Choosing moments to bound the energy of a C₁₀H₁₀ hydrocarbon with one square in the Pariser–Parr–Pople model

The molecule is C₁₀H₁₀, with the SMILES C=CC(C=C)=C1C=CC1=C. Its 10 carbons, numbered in that order, have one π orbital each, and the 10 bonds are 1–2–3–4–5, 6–7–8–9–10, 3–6 and 6–9. The Hamiltonian is H = −Σ tᵢⱼhᵢⱼ + U Σ nᵢ↑nᵢ↓ + Σ Vᵢⱼ(nᵢ − 1)(nⱼ − 1), where hᵢⱼ = Σσ (c†ᵢσ cⱼσ + h.c.) hops along a bond. The hopping tᵢⱼ is 2.2 eV on 2–3, 3–4, 6–7, 6–9 and 8–9, and 2.6 eV on the other bonds, with U = 8 eV. The geometry is idealized as flat, with bonds of 1.4 Å, regular rings, radial bonds from the rings and 120° angles in the chains; 1–2–3–6, 2–3–4–5 and 2–3–6–7 are trans. The last sum has each pair of atoms once. At r Å apart, Vᵢⱼ is the screened form U/(2√(1 + 0.6117r²)) rounded to 0.01 eV, which at the shortest distances gives 2.70 eV at 1.40 Å, 2.17 eV at 1.98 Å and 1.87 eV at 2.42 Å.

E₀ is the lowest energy of this finite lattice model with 10 π electrons. Which of 10 families of constraints raise a lower bound on it most cheaply?

Bounds are rounded outwards (lower ones down, upper ones up). Unless stated otherwise, gaps and percentages come from the printed numbers.

The Hückel levels are ±5.528, ±4.014, ±2.600, ±1.812 and ±1.137 eV, so 10 free electrons close a shell below a gap of 2.274 eV, at a total of −30.18 eV. With the interaction, the best determinant found, which breaks spin symmetry with |n↑ − n↓| up to 0.55, gives E₀ ≤ −16.907 eV, and a Lanczos vector of spin 0 over 63,504 determinants gives E₀ ≤ −19.270 eV. Their difference, 2.363 eV, serves as the correlation energy.

A ground state makes the matrix ⟨A†B⟩ positive semidefinite for A, B in any list of operators, and has ⟨A†(Σnᵢ − 10)⟩ = 0, so the least ⟨H⟩ under these conditions is a lower bound. The first list has 1, cᵢσ, nᵢ, nᵢ↑nᵢ↓, cᵢ↑cᵢ↓, the spins Sᵢ and their adjoints. Averaging over spin rotations and particle–hole conjugation leaves 215 unknown moments, and the bound is −30.180 eV, which up to rounding is no better than dropping the interaction. No state has the optimal moments found. They make atom 9 empty, single and double with probabilities p₀ = 0.000, p₁ = 1.000 and p₂ = 0.000, for which Cauchy–Schwarz limits √(⟨h₆₉⟩² + ⟨h₈₉⟩² + ⟨h₉,₁₀⟩²) to √(8p₁)(√p₀ + √p₂) = 0.00, yet they have √(0.595² + 0.658² + 1.790²) = 2.00.

At atom 3 the equations of motion are
  [c₃↑, H] = −2.2c₂↑ − 2.2c₄↑ − 2.6c₆↑ + 8n₃↓c₃↑ + φc₃↑,
  [n₃↓c₃↑, H] = 8n₃↓c₃↑ + φn₃↓c₃↑ − 2.2(n₃↓c₂↑ − S⁻₃c₂↓ + c†₂↓c₃↑c₃↓) − 2.2(n₃↓c₄↑ − S⁻₃c₄↓ + c†₄↓c₃↑c₃↓) − 2.6(n₃↓c₆↑ − S⁻₃c₆↓ + c†₆↓c₃↑c₃↓),
where φ = 2.7(n₂ − 1) + 2.7(n₄ − 1) + 2.7(n₆ − 1) + 1.87(n₁ − 1) + … is the potential of the other atoms.
They suggest some of these 10 candidates, each taken together with adjoints, spin-rotated images and i ↔ j:
- Hubbard operators: nᵢ↓cᵢ↑ on the 10 atoms
- bond hops: c†ᵢσ cⱼσ′ on the 10 bonds
- bond pairs: cᵢσ cⱼσ′ on the 10 bonds
- spin-dressed electrons: Sᶻᵢcⱼ↑ + S⁻ᵢcⱼ↓ on the 10 bonds
- pair-dressed holes: c†ⱼ↓cᵢ↑cᵢ↓ on the 10 bonds
- exchange operators: Sᵢ·Sⱼ on the 10 bonds
- spin twists: Sᵢ×Sⱼ on the 10 bonds
- distant spin dressings: Sᶻᵢcₖ↑ + S⁻ᵢcₖ↓ on the 11 pairs i, k two bonds apart
- distant charge dressings: nᵢcₖ↑ on the 11 pairs i, k two bonds apart
- two-site density matrices: ρ ⪰ 0 on the 10 bonds

Each round tries every candidate left. The table gives the share of the remaining gap that it closes, and in brackets the moments that it adds. Of those that close at least 2% and a third of the round's largest share, the best per added moment is kept. A row ends when its family is kept. We stop after six rounds. Figures for sets whose bounds aren't printed use unrounded values.

candidate | round 1 | round 2 | round 3 | round 4 | round 5 | round 6
Hubbard operators | 84% (65) | 72% (55)
bond hops | 82% (245) | 70% (245) | 40% (245)
bond pairs | 54% (90) | 19% (90) | 0% (90) | 3% (60) | 12% (60)
spin-dressed electrons | 0% (167) | 44% (157) | 36% (237) | 53% (224)
pair-dressed holes | 57% (144) | 23% (144) | 8% (224) | 18% (198) | 18% (352) | 15% (352)
exchange operators | 0% (125) | 0% (125) | 0% (125) | 0% (215) | 0.4% (189) | 1% (189)
spin twists | 0% (45) | 10% (45) | 0% (45) | 5% (135) | 4% (109) | 4% (109)
distant spin dressings | 0% (190) | 9% (190) | 20% (278) | 31% (278) | 25% (420) | 29% (420)
distant charge dressings | 0% (190) | 4% (190) | 19% (278) | 11% (278) | 15% (448) | 12% (448)
two-site density matrices | 45% (10)

round | added | moments | largest block | seconds for the kept set | E₀ ≥ | gap/correlation energy
1 | two-site density matrices | 225 | 11 | 0.1 | −25.304 | 255%
2 | Hubbard operators | 280 | 20 | 0.1 | −20.961 | 72%
3 | bond hops | 525 | 21 | 0.2 | −20.289 | 43%
4 | spin-dressed electrons | 749 | 40 | 0.3 | −19.750 | 20%
5 | bond pairs | 809 | 40 | 0.4 | −19.694 | 18%
6 | distant spin dressings | 1229 | 62 | 1.1 | −19.571 | 13%

The spin-dressed electrons work together with the two-site density matrices: they raise the bound by under 0.001 eV in round 1, but by 2.682 eV in round 2. Once the Hubbard operators are in, the gain from bond hops falls from 4.205 eV to 0.672 eV. Leaving one family out of the final set multiplies its gap by 1.08 (two-site density matrices), 1.85 (Hubbard operators), 2.9 (bond hops), 2.3 (spin-dressed electrons), 1.20 (bond pairs) and 1.41 (distant spin dressings).

Here are some uncertified moments of the optima found, beside the trial state's. Some spin correlations are left out.

moment | round 1 | round 2 | round 6 | trial state
⟨n₁↑n₁↓⟩ | 0.103 | 0.123 | 0.136 | 0.137
⟨n₂↑n₂↓⟩ | 0.103 | 0.151 | 0.155 | 0.156
⟨n₃↑n₃↓⟩ | 0.045 | 0.156 | 0.169 | 0.171
⟨n₄↑n₄↓⟩ | 0.103 | 0.152 | 0.155 | 0.156
⟨n₅↑n₅↓⟩ | 0.103 | 0.121 | 0.136 | 0.138
⟨h₁₂⟩ | 1.615 | 1.619 | 1.649 | 1.677
⟨h₂₃⟩ | 1.088 | 0.810 | 0.714 | 0.662
⟨h₃₄⟩ | 1.087 | 0.830 | 0.719 | 0.668
⟨h₃₆⟩ | 1.130 | 1.284 | 1.408 | 1.452
⟨h₄₅⟩ | 1.616 | 1.608 | 1.648 | 1.677
⟨S₁·S₂⟩ | – | – | −0.469 | −0.480
⟨S₂·S₃⟩ | – | – | −0.098 | −0.079
⟨S₃·S₄⟩ | – | – | −0.099 | −0.080
⟨S₃·S₆⟩ | – | – | −0.342 | −0.353

The mean occupations per one-electron orbital, each rounded on its own, are:

level | round 1 | round 2 | round 6 | trial state
−5.528 | 1.986 | 1.979 | 1.949 | 1.950
−4.014 | 1.954 | 1.957 | 1.930 | 1.923
−2.600 | 2.000 | 1.899 | 1.898 | 1.895
−1.812 | 1.925 | 1.815 | 1.866 | 1.860
−1.137 | 1.909 | 1.689 | 1.814 | 1.821
1.137 | 0.091 | 0.311 | 0.186 | 0.179
1.812 | 0.075 | 0.185 | 0.134 | 0.140
2.600 | 0.000 | 0.101 | 0.102 | 0.105
4.014 | 0.046 | 0.043 | 0.070 | 0.077
5.528 | 0.014 | 0.021 | 0.051 | 0.050

With the multipliers checked in interval arithmetic, the families kept give −19.571 ≤ E₀ ≤ −19.270 eV.